Landau levels with both Rashba and Dresselhaus coupling

An electron in the continuum plane has H = ½π² + 0.6(σ_xπ_y − σ_yπ_x) + 0.1(σ_xπ_x − σ_yπ_y) − ½σ_z, with π = p + (−y, x) for a field B = 2, Pauli matrices σ and ħ = m = e = 1. With n the Landau index, the parity (−1)ⁿσ_z is conserved. Enclose E, the third Landau level of parity +1.

Bounds, including intermediate ones, are rounded outwards (lower ones down, upper ones up). Relative gaps and percentages come from the printed numbers.

The state (n, σ_z) has energy 2(n + ½) − ½σ_z. The Rashba term joins (n, ↑) to (n + 1, ↓), with the squared element 2·2·0.6²(n + 1) = 1.44(n + 1). The Dresselhaus term joins (n, ↓) to (n + 1, ↑), with 0.04(n + 1). The sector is a chain with energies aᵢ and bonds bᵢ from i to i + 1:
i | n, spin | aᵢ | bᵢ²
0 | 0, ↑ | 0.5 | 1.44
1 | 1, ↓ | 3.5 | 0.08
2 | 2, ↑ | 4.5 | 4.32
3 | 3, ↓ | 7.5 | 0.16
4 | 4, ↑ | 8.5 | 7.2
5 | 5, ↓ | 11.5 | 0.24
6 | 6, ↑ | 12.5 | 10.08
7 | 7, ↓ | 15.5 | 0.32

Cutting the chain gives upper bounds. For lower bounds, Cauchy–Schwarz trades each bond b of the tail for shifts −w and −b²/w of its two sites. If the tail then stays above ε, there are at most as many levels below ε as negative pivots dᵢ = aᵢ − ε − bᵢ²/dᵢ₊₁.

Keep 3 sites, with w alternating between 1.3 and 0.052 from b₂ on. Site 3 becomes 7.5 − 0.052 − 4.32/1.3 ≥ 4.12, and site 4 becomes 8.5 − 1.3 − 0.16/0.052 ≥ 4.12. Every two sites these rise by 1.8 and 2.5. At ε = 4.00:
  d₂ = 0.5 − 1.3 ≈ −0.800
  d₁ = −0.5 + 0.08/0.800 ≈ −0.400
  d₀ = −3.5 + 1.44/0.400 ≈ 0.10
With two negative pivots, E ≥ 4.00. The plain cut at ε = 4.61 has
  d₂ = −0.11
  d₁ = −1.11 + 0.08/0.110 ≈ −0.383
  d₀ = −4.11 + 1.44/0.383 ≈ −0.35
With three negative pivots, E ≤ 4.61.

Keep 6 sites, with w alternating between 0.032 and 0.91 from b₅ on. Site 6 becomes 12.5 − 0.91 − 0.24/0.032 ≥ 4.0900000, and site 7 becomes 15.5 − 0.032 − 10.08/0.91 ≥ 4.3910769. Every two sites these rise by 1.5 and 0.84. At ε = 4.0137983:
  d₅ = 7.4862017 − 0.032 ≈ 7.4542017
  d₄ = 4.4862017 − 7.2/7.4542017 ≈ 3.5203035
  d₃ = 3.4862017 − 0.16/3.5203035 ≈ 3.440751073
  d₂ = 0.4862017 − 4.32/3.440751073 ≈ −0.76933812
  d₁ = −0.5137983 + 0.08/0.76933812 ≈ −0.40981281
  d₀ = −3.5137983 + 1.44/0.40981281 ≈ 0.0000011
With two negative pivots, E ≥ 4.0137983. The plain cut at ε = 4.0138005 has
  d₅ = 7.4861995
  d₄ = 4.4861995 − 7.2/7.4862 ≈ 3.52443
  d₃ = 3.4861995 − 0.16/3.52443 ≈ 3.44080209
  d₂ = 0.4861995 − 4.32/3.44080209 ≈ −0.76932171
  d₁ = −0.5138005 + 0.08/0.76932171 ≈ −0.409812794
  d₀ = −3.5138005 + 1.44/0.409812794 ≈ −0.00000098
With three negative pivots, E ≤ 4.0138005.

In exact arithmetic, with gaps relative to the cyclotron energy 2:
sites | first w | lower | upper | relative gap | seconds
3 | 1.3 | 4.00 | 4.61 | 0.31 | 0.04
4 | 0.046 | 4.0137 | 4.0156 | 9.5e-4 | 0.04
5 | 0.97 | 4.01379 | 4.01417 | 1.9e-4 | 0.04
6 | 0.032 | 4.0137983 | 4.0138005 | 1.1e-6 | 0.04
8 | 0.028 | 4.01379842376 | 4.01379842434 | 2.9e-10 | 0.04

The eigenstate's weights on sites 0 to 5 are about 0.0896, 0.7681, 0.1038, 0.0379, 4.9e-4 and 6.3e-5 (uncertified). They give ⟨σ_z⟩ ≈ −0.612. Second-order perturbation theory from site 2 gives 4.5 + 0.08/1 − 4.32/3 ≈ 3.140, which is below the best lower bound by 44% of 2.

The first three levels of each parity:
parity | level | lower | upper
+1 | 1 | 0.07676 | 0.07677
+1 | 2 | 3.33466 | 3.33467
+1 | 3 | 4.01379 | 4.01380
−1 | 1 | 1.39860 | 1.39861
−1 | 2 | 1.82991 | 1.82992
−1 | 3 | 5.09840 | 5.09841
The ground level has parity +1, and the first gap lies between 1.32183 and 1.32185, against 1 without spin–orbit coupling.